Sum-rule bounds on the π polarizability of 3-borylfuran

3-Borylfuran, C₄H₅BO, is the planar ring O–CH–C(BH₂)–CH–CH, numbered 1 to 5 in that order, with B6 on C3. The ring atoms lie on a circle in the yz plane, with z pointing from its centre to O1 and numbers increasing from +z towards +y, and outside bonds are radial (120° angles within substituents). It has O1–C2 = 1.33, C2–C3 = 1.39, C3–C4 = 1.45, C4–C5 = 1.37, C5–O1 = 1.35, C3–B6 = 1.53, C–H = 1.09 and B–H = 1.19 Å. Ĥ is the Coulomb Hamiltonian of 6 π electrons (36 more are frozen) in 6 orbitals: π₁² π₂² π₃² of Hartree–Fock (RHF) in cc-pVDZ, and the 3 virtual π combinations closest to the STO-3G space. Its rounded integrals define a finite-basis problem, not the continuum one. Energies are in Eh, with totals counted from E(RHF) = −253.901 Eh. The Fock levels are π₁ −0.649 (64% on O1), π₂ −0.397 (36% on C3), π₃ −0.325 (37% on C5), π₄ 0.171 (58% on B6), π₅ 0.270 (41% on C5) and π₆ 0.405 (40% on C3). Percentages are uncertified weights of orbitals on atoms and, below, of vectors in excitations i → a of the RHF determinant (only the largest are listed).

ψ is the lowest of 175 ¹A′ states (in Cs). An excited state n, at ω above it, has strength s = |⟨n|Z|ψ⟩|², where Z sums the electrons' coordinates. Bound α_zz = 2Σs/ω, and likewise α_yy, in atomic units, from the sums m_k = Σsωᵏ, which are expectation values in ψ, and a sharp floor under ω. Bounds are rounded outwards. Widths are taken from the printed bounds; other table entries, intermediate steps and diagnostics use unrounded values.

Z takes ψ into 174 excited ¹A′ states, as 31% π₂ → π₄, 25% π₃ → π₄ and 17% π₂ → π₅. The lowest (59% π₃ → π₄) has ω ≥ Δ = 0.282. Both ψ and Δ come from an untimed diagonalization, and are then verified. The sums are m₀ = 4.67590, m₁ = 1.91071, m₂ = 0.838648 and m₃ = 0.399521. Putting every ω at Δ gives Unsöld's α_zz ≤ 2m₀/Δ = 9.3518/0.282 ≈ 33.2. The mean is a₁ = m₁/m₀ = 0.40863, so by convexity α_zz ≥ 9.3518/0.40863 ≈ 22.8. With the variance b₁² = m₂/m₀ − a₁² ≈ 0.01238, the worst case is a 2×2 matrix with elements a₁, b₁ and a* that has one level at Δ. That needs a* = 0.282 + 0.01238/(0.40863 − 0.282) ≈ 0.380, so α_zz ≤ 9.3518/(0.40863 − 0.01238/0.3797) ≈ 24.9. From m₃ the true element is a₂ ≈ 0.5732, and 9.3518/(0.40863 − 0.01238/0.5732) ≈ 24.16 is a lower bound again. In general the sums through m_2k fix k Lanczos steps, and α_zz = 2m₀/(a₁ − b₁²/(a₂ − b₂²/…)). As the derivatives of 1/ω alternate in sign, this is too low when cut off after a_k (Gauss), and too high when closed by the a* that puts a pole at Δ (Radau):
k | a_k | b_k | a* | α_zz ≥ | ≤ | width/middle
1 | 0.4086 | 0.1113 | 0.3797 | 22.8 | 24.9 | 8.8%
2 | 0.5732 | 0.2385 | 0.5760 | 24.16 | 24.45 | 1.2%
3 | 0.9592 | 0.3339 | 0.5730 | 24.319 | 24.366 | 0.19%
4 | 1.182 | 0.5591 | 0.7955 | 24.338 | 24.351 | 0.053%
5 | 1.406 | 0.5739 | 0.8219 | 24.3436 | 24.3467 | 0.013%

The 5 steps take 0.3 ms. At k = 2, Gauss puts the rounded strengths 3.728 at 0.353 and 0.948 at 0.629, and Radau 1.485 at 0.282, 3.023 at 0.448 and 0.167 at 0.828. The uncertified spectrum's main lines are 0.307 at 0.282 (59% π₃ → π₄), 1.89 at 0.320 (63% π₂ → π₄) and 0.900 at 0.469 (25% π₂ → π₅). Radau's pole at Δ gives 43% of its bound, but the real level only 8.9% of α_zz. The upper side has 36% of the unrounded slack. The oscillator strengths sum to 2m₁ = 3.82, against 6 active electrons.

Y takes ψ into 174 excited ¹A′ states, as 49% π₃ → π₅, 19% π₂ → π₄ and 6.8% π₂ → π₅. The lowest (59% π₃ → π₄) has ω ≥ Δ = 0.282. Here m₀ = 2.770, so α_yy ≤ 5.539/0.282 ≈ 19.7, and then:
k | a_k | b_k | a* | α_yy ≥ | ≤ | width/middle
1 | 0.4358 | 0.1009 | 0.3482 | 12.71 | 13.63 | 7.0%
2 | 0.7371 | 0.3387 | 0.5771 | 13.12 | 13.29 | 1.3%
3 | 1.167 | 0.4119 | 0.5694 | 13.193 | 13.222 | 0.22%

By each table's last row, the difference α_zz − α_yy lies in [11.1216, 11.1537], and its sign is settled at k = 1. At a frequency ν < 0.282, 2/ω becomes 1/(ω − ν) + 1/(ω + ν). At k = 5, the ν² coefficient of α_zz lies in [190.48, 191.08], and α_zz(ν) in:
ν | k = 1 | k = 2 | k = 5
0.085 | [23.9, 26.7] | [25.52, 26.01] | [25.8147, 25.8241]
0.17 | [27.6, 34.5] | [30.8, 32.8] | [31.802, 31.902]
0.25 | [36.5, 81.3] | [46.1, 69.3] | [53.1, 57.5]